Temple–Kato bounds from the top down for a linear rotor in an axial field

(a) A linear rotor has H = L² + V with V = cos²θ + 2 cos³θ, in units of its rotational constant. E₀ < E₁ < … are its levels with L_z = 2. Starting from a crude lower bound on E₂, enclose E₁ and then E₀.
(b) As in (a), with V = 2 cos²θ + 2 cos³θ.

Bounds are rounded outwards (lower ones down, upper ones up), and energy variances are rounded up. Gaps and percentages come from the rounded numbers as printed.

(a) Writing ψ = f(θ) sin²θ e^(2iϕ) turns H into −∇² + V on f, where ∇²f = f″ + 5f′ cot θ, with weight sin⁵θ, and V gains the constant 6. With c = cos θ ∈ [−1, 1] and the constant 6 included, V = 2c³ + c² + 6.

Without V, level n is n(n + 5). Since
  V − 5 = 2c³ + c² + 1 = (c + 1)[2(c − 1/4)² + 7/8] ≥ 0
min–max gives E₂ ≥ 14 + 5 = 19.

Write η for a state's mean energy and σ² for its variance. For χ = 1/30 + c − c²/6, (H − 12)χ = −c⁵/3 + 11c⁴/6 + 16c³/15 − 13c²/10 + 2/15. Averaging over the normalized measure, ⟨cⁿ⁺²⟩/⟨cⁿ⟩ = (n + 1)/(n + 7) and odd moments vanish, so ⟨c²⟩ = 1/7, ⟨c⁴⟩ = 1/21, ⟨c⁶⟩ = 5/231, ⟨c⁸⟩ = 5/429 and ⟨c¹⁰⟩ = 1/143. Then
  ‖χ‖² = ⟨c⁴/36 − c³/3 + 89c²/90 + c/15 + 1/900⟩ = 1/756 + 89/630 + 1/900 = 97/675
  (χ, (H − 12)χ) = ⟨c⁷/18 − 23c⁶/36 + 74c⁵/45 + 121c⁴/90 − 569c³/450 − 59c²/900 + 2c/15 + 1/225⟩ = −115/8316 + 121/1890 − 59/6300 + 1/225 = 2353/51975
  ‖(H − 12)χ‖² = ⟨c¹⁰/9 − 11c⁹/9 + 53c⁸/20 + 43c⁷/9 − 1633c⁶/450 − 644c⁵/225 + 1961c⁴/900 + 64c³/225 − 26c²/75 + 4/225⟩ = 1/1287 + 53/1716 − 1633/20790 + 1961/18900 − 26/525 + 4/225 = 5659/225225
so η₁ = 12 + (2353/51975)/(97/675) = 91981/7469 and σ₁² = (5659/225225)/(97/675) − (2353/7469)² < 0.0756. As (H − E₁)(H − 19) ≥ 0, E₁ ≥ 91981/7469 − 0.0756/(19 − 91981/7469) > 12.3037.

Now E₁ ≥ 49/4 serves in Temple's inequality for the lowest level. For f = 1 − c/10 − c²/10, (H − 6)f = −c⁵/5 − 3c⁴/10 + 19c³/10 − 2c²/5 − 3c/5 + 1/5. With the same moments,
  ‖f‖² = ⟨c⁴/100 + c³/50 − 19c²/100 − c/5 + 1⟩ = 1/2100 − 19/700 + 1 = 73/75
  (f, (H − 6)f) = ⟨c⁷/50 + c⁶/20 − 9c⁵/25 − 9c⁴/20 + 2c³ − 9c²/25 − 31c/50 + 1/5⟩ = 1/924 − 3/140 − 9/175 + 1/5 = 1481/11550
  ‖(H − 6)f‖² = ⟨c¹⁰/25 + 3c⁹/25 − 67c⁸/100 − 49c⁷/50 + 409c⁶/100 − 31c⁵/25 − 56c⁴/25 + 31c³/25 + c²/5 − 6c/25 + 1/25⟩ = 1/3575 − 67/8580 + 409/4620 − 8/75 + 1/35 + 1/25 = 3221/75075
so η = 6 + (1481/11550)/(73/75) = 68933/11242 and σ² = (3221/75075)/(73/75) − (1481/11242)² < 0.0268. Thus E₀ ≥ 68933/11242 − 0.0268/(49/4 − 68933/11242) > 6.1273.

Since E₀ ≤ 68933/11242, also (H − 68933/11242)(H − E₁) ≥ 0, and χ gives Kato's E₁ ≤ 91981/7469 + 0.0756/(91981/7469 − 68933/11242) < 12.3273.

So 6.1273 ≤ E₀ ≤ 6.1318, a gap of 0.063% of the height above the bottom of the well (7.13). Numerically (uncertified) E₀ ≈ 6.13034. On the same scale the lower bound misses it by 0.043%, and the upper by 0.020%. The interval 12.3037 ≤ E₁ ≤ 12.3273, around the numerical 12.31219, is 0.38% of the numerical spacing.

(b) With c = cos θ ∈ [−1, 1] and the constant 6 included, V = 2c³ + 2c² + 6.

Without V, level n is n(n + 5). Since
  V − 6 = 2c³ + 2c² = 2c²(c + 1) ≥ 0
min–max gives E₂ ≥ 14 + 6 = 20.

For χ = 1/30 + c − c²/6, (H − 13)χ = −c⁵/3 + 5c⁴/3 + 31c³/15 − 11c²/10 − c + 1/10. Averaging over the normalized measure, ⟨cⁿ⁺²⟩/⟨cⁿ⟩ = (n + 1)/(n + 7) and odd moments vanish, so ⟨c²⟩ = 1/7, ⟨c⁴⟩ = 1/21, ⟨c⁶⟩ = 5/231, ⟨c⁸⟩ = 5/429 and ⟨c¹⁰⟩ = 1/143. Then
  ‖χ‖² = ⟨c⁴/36 − c³/3 + 89c²/90 + c/15 + 1/900⟩ = 1/756 + 89/630 + 1/900 = 97/675
  (χ, (H − 13)χ) = ⟨c⁷/18 − 11c⁶/18 + 59c⁵/45 + 83c⁴/36 − 389c³/450 − 79c²/75 + c/15 + 1/300⟩ = −5/378 + 83/756 − 79/525 + 1/300 = −239/4725
  ‖(H − 13)χ‖² = ⟨c¹⁰/9 − 10c⁹/9 + 7c⁸/5 + 343c⁷/45 + 286c⁶/225 − 596c⁵/75 − 259c⁴/100 + 196c³/75 + 39c²/50 − c/5 + 1/100⟩ = 1/1287 + 7/429 + 26/945 − 37/300 + 39/350 + 1/100 = 2623/61425
so η₁ = 13 + (−239/4725)/(97/675) = 8588/679 and σ₁² = (2623/61425)/(97/675) − (239/679)² < 0.174. As (H − E₁)(H − 20) ≥ 0, E₁ ≥ 8588/679 − 0.174/(20 − 8588/679) > 12.6243.

Now E₁ ≥ 25/2 serves in Temple's inequality for the lowest level. For f = 1 − c/8 − c²/8, (H − 6)f = −c⁵/4 − c⁴/2 + 7c³/4 + c²/4 − 3c/4 + 1/4. With the same moments,
  ‖f‖² = ⟨c⁴/64 + c³/32 − 15c²/64 − c/4 + 1⟩ = 1/1344 − 15/448 + 1 = 325/336
  (f, (H − 6)f) = ⟨c⁷/32 + 3c⁶/32 − 13c⁵/32 − 3c⁴/4 + 29c³/16 + 5c²/16 − 25c/32 + 1/4⟩ = 5/2464 − 1/28 + 5/112 + 1/4 = 643/2464
  ‖(H − 6)f‖² = ⟨c¹⁰/16 + c⁹/4 − 5c⁸/8 − 15c⁷/8 + 51c⁶/16 + 3c⁵/2 − 45c⁴/16 + c³/2 + 11c²/16 − 3c/8 + 1/16⟩ = 1/2288 − 25/3432 + 85/1232 − 15/112 + 11/112 + 1/16 = 4273/48048
so η = 6 + (643/2464)/(325/336) = 44829/7150 and σ² = (4273/48048)/(325/336) − (1929/7150)² < 0.0192. Thus E₀ ≥ 44829/7150 − 0.0192/(25/2 − 44829/7150) > 6.2667.

Since E₀ ≤ 44829/7150, also (H − 44829/7150)(H − E₁) ≥ 0, and χ gives Kato's E₁ ≤ 8588/679 + 0.174/(8588/679 − 44829/7150) < 12.6753.

So 6.2667 ≤ E₀ ≤ 6.2698, a gap of 0.049% of the height above the bottom of the well. Numerically (uncertified) E₀ ≈ 6.26847. On the same scale the lower bound misses it by 0.028%, and the upper by 0.021%. The interval 12.6243 ≤ E₁ ≤ 12.6753, around the numerical 12.63899, is 0.80% of the numerical spacing.